A sum of squares for a Heisenberg magnet on an open chain of eight sites

Site i has spin sᵢ and spin vector Sᵢ (ħ = 1). Enclose the lowest eigenvalue E₀ of
  (a) H = S₁·S₂ + 2S₂·S₃ + S₃·S₄ + 2S₄·S₅ + S₅·S₆ + 2S₆·S₇ + S₇·S₈, with all spins 1/2
  (b) H = S₁·S₂ + S₂·S₃ + S₃·S₄ + S₄·S₅ + S₅·S₆ + S₆·S₇ + S₇·S₈, with all spins 1/2

Bounds are rounded outwards (lower ones down, upper ones up). Percentages come from the rounded numbers as printed.

(a) The aim is to write the energy as a constant plus squares A†A, whose means cannot be negative. Write [i j] for 4Sᵢ·Sⱼ. For spins ½, [i j]² = 3 − 2[i j] and [i j][j k] + [j k][i j] = 2[i k]. H is unchanged by the site permutation (1 8)(2 7)(3 6)(4 5). Average the ground state over the group that this generates, and write ≃ between operators that then have equal means. Let K = 4H ≃ 2[1 2] + 4[2 3] + 2[3 4] + 2[4 5], and take
  A₁ = 6 + [1 2] + 2[2 3]
    A₁² = 51 + 10[1 2] + 16[2 3] + 4[1 3]
  A₂ = [2 3] − [4 5]
    A₂² = 6 − 2[2 3] − 2[2 3][4 5] − 2[4 5]
  A₃ = 11 + 2[4 5] + 2[5 6] + [6 7]
    A₃² = 148 + 36[4 5] + 36[5 6] + 20[6 7] + 8[4 6] + 4[4 5][6 7] + 4[5 7] ≃ 148 + 36[4 5] + 36[3 4] + 20[2 3] + 8[3 5] + 4[2 3][4 5] + 4[2 4]
Let W = 7A₁² + 4A₂² + 2A₃², and compare it with the energy term by term:
operator | coefficient in W | in 36K
[1 2] | 7·10 = 70 | 72
[2 3] | 7·16 + 4·(−2) + 2·20 = 144 | 144
[3 4] | 2·36 = 72 | 72
[4 5] | 4·(−2) + 2·36 = 64 | 72
[1 3] | 7·4 = 28 | 0
[2 3][4 5] | 4·(−2) + 2·4 = 0 | 0
[3 5] | 2·8 = 16 | 0
[2 4] | 2·4 = 8 | 0
1 | 7·51 + 4·6 + 2·148 = 677 | 0
So 36K ≃ W − 677 + 2[1 2] + 8[4 5] − 28[1 3] − 16[3 5] − 8[2 4]. As ⟨W⟩ ≥ 0 and each bracket is −3 or 1, 4E₀ ≥ (−677 − 6 − 24 − 28 − 16 − 8)/36 = −253/12 ≥ −21.0834.

For an upper bound, take −a + 3b − c − d, where a = (1,2)(3,8)(4,5)(6,7), b = (1,8)(2,3)(4,5)(6,7), c = (1,6)(2,3)(4,5)(7,8), d = (1,2)(3,4)(5,6)(7,8) are products of singlets (↑↓ − ↓↑)/√2. Between two of them, Sᵢ·Sⱼ is −3/4 or 3/4 times the overlap if their bonds link i to j in an odd or even number of steps, and otherwise 0. So
  ⟨a|H|a⟩ = (3/4)(−1 − 2 − 2) = −15/4
  ⟨a|b⟩ = −1/2, ⟨a|H|b⟩ = (−3/8)(−1 − 2 − 2 − 2) = 21/8
  ⟨a|c⟩ = 1/4, ⟨a|H|c⟩ = (3/16)(−1 − 2 − 2 − 2 − 1) = −3/2
  ⟨a|d⟩ = 1/4, ⟨a|H|d⟩ = (3/16)(−1 − 1 − 2 − 1 − 2 − 1) = −3/2
  ⟨b|H|b⟩ = (3/4)(−2 − 2 − 2) = −9/2
  ⟨b|c⟩ = −1/2, ⟨b|H|c⟩ = (−3/8)(−2 − 2 − 2 − 1) = 21/8
  ⟨b|d⟩ = −1/8, ⟨b|H|d⟩ = (−3/32)(−1 − 2 − 1 − 2 − 1 − 2 − 1) = 15/16
  ⟨c|H|c⟩ = (3/4)(−2 − 2 − 1) = −15/4
  ⟨c|d⟩ = 1/4, ⟨c|H|d⟩ = (3/16)(−1 − 2 − 1 − 2 − 1 − 1) = −3/2
  ⟨d|H|d⟩ = (3/4)(−1 − 1 − 1 − 1) = −3
and ⟨H⟩ = [−15/4 − 6·(21/8) + 2·(−3/2) + 2·(−3/2) + 9·(−9/2) − 6·(21/8) − 6·(15/16) − 15/4 + 2·(−3/2) − 3]/[1 − 6·(−1/2) + 2·(1/4) + 2·(1/4) + 9 − 6·(−1/2) − 6·(−1/8) + 1 + 2·(1/4) + 1] = −259/54 ≤ −4.7962.

Hence −5.2709 ≤ E₀ ≤ −4.7962, a gap of 9.9% of the trial energy's depth below the spectrum's mean (at 0). Numerically (uncertified) E₀ ≈ −4.8895, so the lower bound has 80% of the slack.

(b) Average as before. Let K = 4H ≃ 2[1 2] + 2[2 3] + 2[3 4] + [4 5], and take
  A₁ = 11 + 2[2 3] + 3[3 4]
    A₁² = 160 + 36[2 3] + 48[3 4] + 12[2 4]
  A₂ = 11 + 2[6 7] + 3[7 8]
    A₂² = 160 + 36[6 7] + 48[7 8] + 12[6 8] ≃ 160 + 36[2 3] + 48[1 2] + 12[1 3]
  A₃ = 11 + 3[3 4] + 2[4 5]
    A₃² = 160 + 48[3 4] + 36[4 5] + 12[3 5]
Let W = A₁² + 3A₂² + 2A₃²:
operator | in W | in 72K
[1 2] | 3·48 = 144 | 144
[2 3] | 36 + 3·36 = 144 | 144
[3 4] | 48 + 2·48 = 144 | 144
[4 5] | 2·36 = 72 | 72
[2 4] | 12 | 0
[1 3] | 3·12 = 36 | 0
[3 5] | 2·12 = 24 | 0
1 | 160 + 3·160 + 2·160 = 960 | 0
So 72K ≃ W − 960 − 12[2 4] − 36[1 3] − 24[3 5]. Thus 4E₀ ≥ (−960 − 12 − 36 − 24)/72 = −43/3 ≥ −14.3334.

For an upper bound, take 4a + 2b − c − d, where a = (1,2)(3,4)(5,6)(7,8), b = (1,2)(3,8)(4,5)(6,7), c = (1,2)(3,5)(4,7)(6,8), d = (1,4)(2,3)(5,6)(7,8). So
  ⟨a|H|a⟩ = (3/4)(−1 − 1 − 1 − 1) = −3
  ⟨a|b⟩ = 1/4, ⟨a|H|b⟩ = (3/16)(−1 − 1 − 1 − 1 − 1 − 1) = −9/8
  ⟨a|c⟩ = 1/4, ⟨a|H|c⟩ = (3/16)(−1 − 1 + 1 − 1 + 1 − 1) = −3/8
  ⟨a|d⟩ = −1/2, ⟨a|H|d⟩ = (−3/8)(−1 − 1 − 1 − 1 − 1) = 15/8
  ⟨b|H|b⟩ = (3/4)(−1 − 1 − 1) = −9/4
  ⟨b|c⟩ = 1/4, ⟨b|H|c⟩ = (3/16)(−1 + 1 − 1 − 1 − 1 + 1) = −3/8
  ⟨b|d⟩ = −1/8, ⟨b|H|d⟩ = (−3/32)(−1 − 1 − 1 − 1 − 1 − 1 − 1) = 21/32
  ⟨c|H|c⟩ = (3/4)(−1) = −3/4
  ⟨c|d⟩ = −1/8, ⟨c|H|d⟩ = (−3/32)(−1 − 1 − 1 + 1 − 1 + 1 − 1) = 9/32
  ⟨d|H|d⟩ = (3/4)(−1 − 1 − 1) = −9/4
and ⟨H⟩ = [16·(−3) + 16·(−9/8) − 8·(−3/8) − 8·(15/8) + 4·(−9/4) − 4·(−3/8) − 4·(21/32) − 3/4 + 2·(9/32) − 9/4]/[16 + 16·(1/4) − 8·(1/4) − 8·(−1/2) + 4 − 4·(1/4) − 4·(−1/8) + 1 + 2·(−1/8) + 1] = −1449/436 ≤ −3.3233.

Hence −3.5834 ≤ E₀ ≤ −3.3233, a gap of 7.8% of the trial energy's depth below the spectrum's mean (at 0). Numerically E₀ ≈ −3.3749, so the lower bound has 80% of the slack.